Sums of squares for the gap of a qubit chain with a matrix-product ground state

On an infinite chain with the states |0⟩, |1⟩, Ω has amplitudes ⋯A(s₁)A(s₂)⋯, where
A(0) = [[1,1], [0,1]]
A(1) = [[2,2], [2,1]]
In H = Σhᵢ, each h projects 3 adjacent sites on the kernel of their density matrix in Ω. Bound the bulk gap Δ.

All bounds are rounded outwards (lower ones down, upper ones up). The percentage width comes from the printed bounds, as does the percentage after “at least”, which is rounded down.

The entries of A(s₁)A(s₂)A(s₃) give the 3-site states that occur in Ω:
(1,1): |000⟩ + 6|001⟩ + 4|010⟩ + 14|011⟩ + 2|100⟩ + 12|101⟩ + 8|110⟩ + 28|111⟩
(1,2): 3|000⟩ + 4|001⟩ + 7|010⟩ + 11|011⟩ + 6|100⟩ + 8|101⟩ + 14|110⟩ + 22|111⟩
(2,1): 2|001⟩ + 2|010⟩ + 6|011⟩ + 2|100⟩ + 10|101⟩ + 6|110⟩ + 22|111⟩
(2,2): |000⟩ + |001⟩ + 3|010⟩ + 5|011⟩ + 5|100⟩ + 7|101⟩ + 11|110⟩ + 17|111⟩
They span 4 of 8 dimensions. Products of length 2 span all 2×2 matrices and 3 sites have exactly 4 zero-energy states. So on any longer stretch those differ only by their end indices, and Ω is the infinite chain's only one. The range of h is the orthogonal complement, spanned by these vectors:
3|001⟩ − 2|011⟩ − 3|100⟩ + 2|110⟩
|001⟩ − |010⟩ − |011⟩ − 2|100⟩ − 4|101⟩ + |110⟩ + 2|111⟩
2|000⟩ − 4|001⟩ + 2|011⟩ − |100⟩ + 2|101⟩ − |111⟩
6|000⟩ + 2|001⟩ − 3|010⟩ − |011⟩ + 2|100⟩ + |101⟩ − |110⟩

The transfer map E(X) = ΣA(s)XA(s)ᵀ is [[5,5,5,5], [4,3,4,3], [4,4,3,3], [4,2,2,2]] on X₁₁,X₁₂,X₂₁,X₂₂. From (x + 1)(x³ − 14x² − 13x + 10) = 0 its top eigenvalue is λ = 14.83, with left eigenvector L = [[1,0.8381], [0.8381,0.7816]] and right R = [[1,0.7157], [0.7157,0.5349]]. The next in modulus is −1.336, so the correlation length is 0.415.

One site has density matrix [[0.141,0.347], [0.347,0.859]]. A single mode Σₓe^(ikx)(Oₓ − ⟨O⟩)Ω is orthogonal to Ω, so Δ is at most its energy f/S, where f and S are the Fourier sums over all x of ⟨O₀†HOₓ⟩ and of the connected Cₓ = ⟨O₀†Oₓ⟩. Cₓ and S come from unrounded values. Leaving out each O that repeats a bound:
O | ⟨O⟩ | C₀, C₁, C₂ | f | k | S | Δ ≤
|0⟩⟨0| | 0.141 | 0.121, −0.00358, 0.000417 | 0.1307 + 0.03301 cos k + 0.00009089 cos 2k | π | 0.1293 | 0.757
|0⟩⟨1| | 0.347 | 0.738, 0.00380, −0.000164 | 0.7819 + 0.2331 cos k + 0.003185 cos 2k | π | 0.7302 | 0.756
|1⟩⟨0| | 0.347 | 0.0204, 0.00380, −0.000164 | 0.02434 + 0.01534 cos k + 0.0005519 cos 2k | π | 0.01251 | 0.764
Optimizing a plane wave of one tensor B that replaces the A's on 1, 2, 3, 4, 5, 6 sites (4, 8, 16, 32, 64, 128 parameters, 0.1 s) gives Δ ≤ 0.752466, 0.752430, 0.752429, 0.752429, 0.752429, 0.752429 at k = π.

A short certificate, checked exactly, is M = 0.5{h₁,h₂} + 0.5{h₂,h₃} + {h₁,h₃} + 0.07h₁ + 0.15h₂ + 0.06h₃ ≥ 0, with h² = h. The anticommutators have total weight 1 at each distance up to 2, as in H², and farther terms commute and have products ≥ 0. So the translates of M add up to at most H² − 0.72H, and Δ ≥ 0.72.

Lower bounds. Let εₘ be the least nonzero level of m consecutive terms with open ends. Terms more than 2 apart commute, so their products are ≥ 0, and ‖h‖ ≤ 1. Squaring the block and adding its translates, as Knabe did, then gives Δ ≥ (mεₘ − 2²)/(m − 2). Gosset and Mozgunov's weights j(m + 1 − j) on the terms give (16/13)(ε₇ − 31/48) at m = 7. More flexibly, a semidefinite program makes Σᵢⱼhᵢhⱼ/(m − |i − j|) − γΣhᵢ/m + Y⊗1 − 1⊗Y ≥ 0 on the block, where Y acts on the excited states of m − 1 terms, within each class of strings that they connect. Over all translates Y cancels and only distant products are missing, so H² ≥ γH and Δ ≥ γ.
m | largest matrix | εₘ ≥ | Knabe | Gosset–Mozgunov | unknowns in Y | γ | seconds
3 | 32 | 0.8079 | none | none | 78 | 0.75219 | 0.03
4 | 64 | 0.7888 | none | none | 406 | 0.752427 | 0.1
5 | 128 | 0.7783 | none | none | – | not run | <0.01
6 | 256 | 0.7719 | 0.157 | none | – | not run | 0.05
7 | 512 | 0.7676 | 0.274 | 0.149 | – | not run | 0.2

What mattered at m = 4. Each version of that inequality is limited by a worst block state (uncertified), whose products at distance 0, 1, … add up to about the best γ, in units of its energy. With Y = 0 it has 15, 35, 35, 15% of its energy on successive terms, whereas Y forces equal shares.
version | products by distance | γ
Y = 0 | 1.000, −0.283, 0.003, 0.0001 | 0.720
no products beyond distance 2 | 1.000, −0.253, 0.005 | 0.752371
full | 1.000, −0.253, 0.005, ≈0 | 0.752427

So 0.752427 ≤ Δ ≤ 0.752429, a width of under 0.001% of the upper bound. The level ε₇ exceeds Δ by at least 2.0%. A ring of 14 sites has gap 0.752429 (uncertified).